Quantum bond vibrations in an acyclic C₁₃H₁₅⁻ skeleton

In a Su–Schrieffer–Heeger model without Coulomb terms, 14 π electrons in all, each of spin ½, move on 13 carbon atoms, bonded along 1–2–3–4–5–6–7–8, 4–12–13, 5–10–11, 7–9. The one-electron matrix h has −t on each of the 12 bonds, and each t is the coordinate of its own untruncated oscillator, with the potential (t − 1)²/κ and the quantum ω. In units of an unstrained bond's hopping, κ = 0.4 and ω = 0.1. Enclose the ground energy E, counted from the free oscillators' zero-point energy.

Bounds are rounded outwards (lower ones down, upper ones up), and both terms of a bond's energy are rounded so as to lower it. The tables' gaps come from the printed numbers.

At t = 1, det(x + h) = x(x² − 2)(x¹⁰ − 10x⁸ + 32x⁶ − 37x⁴ + 13x² − 1). The occupied Hückel levels are −2.215, −1.758, −1.414, −1.214, −0.649, −0.326, 0, which before rounding give −15.153. A Lewis structure that doubles 1–2, 3–4, 5–6, 7–9, 10–11, 12–13, at t = 1.4, gives E ≤ −6·2.4 = −14.4.

At any geometry the electrons' energy is at least −tr|X| + μ, with X = h − μ, and tr|X| ≤ tr(A + XA⁻¹X)/2 for every matrix A > 0. That is quadratic in the t's, so H lies above a set of softened harmonic oscillators. For μ = 0 and a diagonal A, each atom adds −A/2. A bond gains −ct², with c the mean of 1/A on its two atoms, and its ground energy is −c/(1 − κc) + (ω/2)(√(1 − κc) − 1).
A = 1.8, as in McClelland's bound, gives E ≥ −13·0.9 − 12(0.7143 + 0.006) = −20.3436. Better, take A = 1.3 on the five atoms with one bond, 1.8 on the five atoms with two bonds and 2.2 on the three atoms with three bonds:
three bonds of type 1–2: c = 155/234, 1 − κc = 86/117, energy −0.9012 − 0.0072
two bonds of type 1–3: c = 175/286, 1 − κc = 108/143, energy −0.8102 − 0.0066
one bond of type 2–2: c = 5/9, 1 − κc = 7/9, energy −0.7143 − 0.006
five bonds of type 2–3: c = 50/99, 1 − κc = 79/99, energy −0.633 − 0.0054
one bond of type 3–3: c = 5/11, 1 − κc = 9/11, energy −0.5556 − 0.0048
So E ≥ −(5·1.3 + 5·1.8 + 3·2.2)/2 − 3·0.9084 − 2·0.8168 − 1·0.7203 − 5·0.6384 − 1·0.5604 = −19.8815.

From above, relaxing the bonds to t = 1 + κp, with p the bond order, moves the levels to −2.71, −2.18, −1.79, −1.59, −0.93, −0.50, 0, at an elastic cost of 2.123. From the unrounded levels, that determinant gives E ≤ −17.248, and mixing in states with one phonon and one electron–hole pair gives E ≤ −17.272 (30 ms). The unrounded levels' HOMO–LUMO gap goes from 0.326 to 0.498. The tables give upper minus lower bound relative to the upper bound's gain over Hückel, here 2.119. The choice A = |X|, with μ at the Fermi level, makes the inequality exact at one geometry. At the relaxed one its diagonal is 1.20, 1.74, 1.53, 1.89, 1.91, 1.47, 2.08, 0.94, 0.94, 1.70, 1.26, 1.70, 1.25. The first two rows are worked above, and each later bound is a separate certificate with a full matrix A.
A | E ≥ | gap
a number | −20.3436 | 145%
by number of bonds | −19.8815 | 123%
|X| with every t ≈ 1.25 | no bound: the oscillators are unstable | undefined
|X| at the relaxed geometry | −17.403 | 6.2%
optimized (40 ms) | −17.394 | 5.8%

At the relaxed geometry the comparison potential touches the true one and is convex, so for classical nuclei that geometry is the global minimum (to 10⁻⁶ in energy). The optimized A leaves frequencies of 0.44, 0.67, 0.70, 0.73, 0.75, 0.76, 0.78, 0.85, 0.87, 0.88, 0.89, 0.90 times ω. Against the determinant it loses 0.146, 4.4% of that in the potential's minimum and 95.6% in zero-point energy, while the phonon admixture gains 0.024. Uncertified:
bonds | Hückel p | relaxed t | mean t in the lower bound
1–2 | 0.85 | 1.35 | 1.35
2–3 | 0.51 | 1.18 | 1.19
3–4 | 0.71 | 1.30 | 1.29
4–5 | 0.42 | 1.15 | 1.16
4–12 | 0.44 | 1.16 | 1.16
5–6 | 0.73 | 1.31 | 1.30
5–10 | 0.43 | 1.15 | 1.15
6–7 | 0.43 | 1.15 | 1.16
7–8, 7–9 | 0.64 | 1.26 | 1.26
10–11 | 0.90 | 1.37 | 1.36
12–13 | 0.89 | 1.37 | 1.36

one change | range of relaxed t | E ≥, relaxed A | E ≥, optimized A | E ≤ | gap
ω = 0.03 | as above | −17.295 | −17.294 | −17.256 | 1.8%
ω = 0.3 | as above | −17.710 | −17.656 | −17.313 | 16%
ω = 0.5 | as above | −18.017 | −17.897 | −17.348 | 25%
ω = 1 | as above | −18.785 | −18.446 | −17.417 | 45%
κ = 0.1 | 1.04 to 1.09 | −15.715 | −15.714 | −15.678 | 6.9%
κ = 0.2 | 1.08 to 1.18 | −16.276 | −16.273 | −16.207 | 6.3%
κ = 0.3 | 1.12 to 1.27 | −16.838 | −16.833 | −16.738 | 6.0%
κ = 1.2 | 1.37 to 2.14 | unstable | −21.953 | −21.638 | 4.9%
κ = 1.5 | 1.42 to 2.44 | unstable | −23.702 | −23.314 | 4.8%